Anharmonic zero-point energy of singlet HSiF

In dimensionless normal coordinates q ∈ ℝ³, without rotational and Coriolis terms, model singlet HSiF by H = Σωᵢ(pᵢ² + qᵢ²)/2 + V₃ + V₄ + 0.4Σqᵢ⁶, with pᵢ = −i∂ᵢ. In cm⁻¹, ω₁ = 1954 (Si–H stretch), ω₂ = 866 (bend) and ω₃ = 830 (Si–F stretch), and

V₃ = −204q₁³ + 91q₁q₂² − 23q₂³ − 31q₂²q₃ − 48q₃³,
V₄ = 28q₁⁴ − 62q₁²q₂² + 3.6(q₂⁴ + q₃⁴) + 1.7q₂²q₃².

These are the leading terms, rounded, of a fit to B3LYP/def2-TZVPP gradients, and the sextic wall is added by hand. Bound the lowest eigenvalue E. All claims are about this model, not about experiment.

Bounds, including any figure marked "at least", are rounded outwards (lower ones down, upper ones up), and the threshold for t is rounded up. Widths and percentages come from the printed numbers.

The wall is needed. Without it, the potential along q = t(1, 1, 0) is 1410t² − 136t³ − 30.4t⁴, negative beyond t = 4.94, so a wave packet moved out there has arbitrarily low energy.

The harmonic ground state has energy 1825, plus ¾(28 + 7.2) + ¼(−62 + 1.7) = 11.325 from V₄ and 2.25 from the wall. So E ≤ 1838.575. At second order, V₃'s mean slopes lower this by 260.5²/3908 + 34.5²/1732 + 87.5²/1660 = 22.66, and its three-quantum states by 6.83 (5.32 from q₁³). The result, 1809.09, is no bound.

For polynomials Wᵢ(q), ‖(∂ᵢ + Wᵢ)ψ‖² ≥ 0 says that pᵢ² ≥ ∂ᵢWᵢ − Wᵢ². So E ≥ L if the potential plus Σωᵢ(∂ᵢWᵢ − Wᵢ²)/2 − L is a sum of squares. A semidefinite program finds W and a Gram matrix of size 20, which are then made exact and checked. The slack is the distance from L to the best upper bound, 1810.48, relative to the 28.1 by which the harmonic state lies above that.

terms in Wᵢ | coefficients | L | slack | time
linear | 12 | 1265.9 | 1940% | 100 ms
linear, and qᵢ², qᵢ³ | 18 | 1733.2 | 275% | 100 ms
any quadratic (without qᵢ³) | 30 | 1577.6 | 829% | 100 ms
cubic in qᵢ and one other mode | 48 | 1807.3 | 11% | 200 ms
any cubic | 60 | 1807.4 | 11% | 200 ms

Ritz's method gives E ≤ 1816.58 with up to 2 quanta (10 states), 1810.54 with up to 4 quanta (35 states), 1810.49 with up to 6 quanta (84 states) and 1810.48 with up to 14 quanta (680 states).

The last certificate's largest terms are

W₁ ≈ 0.996q₁ − 0.102q₁² − 0.091 + 0.02q₂² − 0.014q₁q₂²
W₂ ≈ 0.993q₂ + 0.057q₁q₂ − 0.038q₁²q₂ − 0.028 − 0.026q₂²
W₃ ≈ 1.002q₃ − 0.069 − 0.057q₃² − 0.013q₂² + 0.004q₃³

To first order, −204q₁³ calls for 3·(−204)/5862 = −0.10 as the coefficient of q₁² in W₁; the optimum has −0.10. The dual program is a relaxation: it minimizes the energy over moments of q that obey just these inequalities. The next table gives the fall in L when one Wᵢ alone is kept linear, and uncertified moments for linear W / cubic W / the best Ritz state.

mode | loss | ⟨q⟩ | ⟨q²⟩ | ⟨q⁴⟩
1 (1954) | 240 | 0.076 / 0.134 / 0.131 | 0.778 / 0.537 / 0.532 | 19.74 / 0.74 / 0.88
2 (866) | 20 | 0.058 / 0.042 / 0.041 | 0.850 / 0.512 / 0.511 | 21.30 / 0.79 / 0.78
3 (830) | 39 | 0.062 / 0.104 / 0.103 | 0.566 / 0.515 / 0.513 | 4.35 / 0.79 / 0.80

Of the first row's slack, the second row (one-mode terms) removes 86%, and the fourth (those and pairs of modes) 99.42%. For this model of singlet HSiF, 1807.4 ≤ E ≤ 1810.48, a width of 0.17% of E. The harmonic value 1825 is too high by at least 14, and the second-order one is not excluded. With the wall raised from 0.4, the same methods give [1811.1, 1815.6] (width 4.5) at 1.2 and [1821, 1832] (width 11) at 4.

Gaps and ratios use the printed bounds unless stated. Intermediate decimals and uncertified values are each rounded from full precision, but the second-order result uses the printed terms. The final lower bound is the row 'any cubic', and needs its whole certificate, not just the terms printed.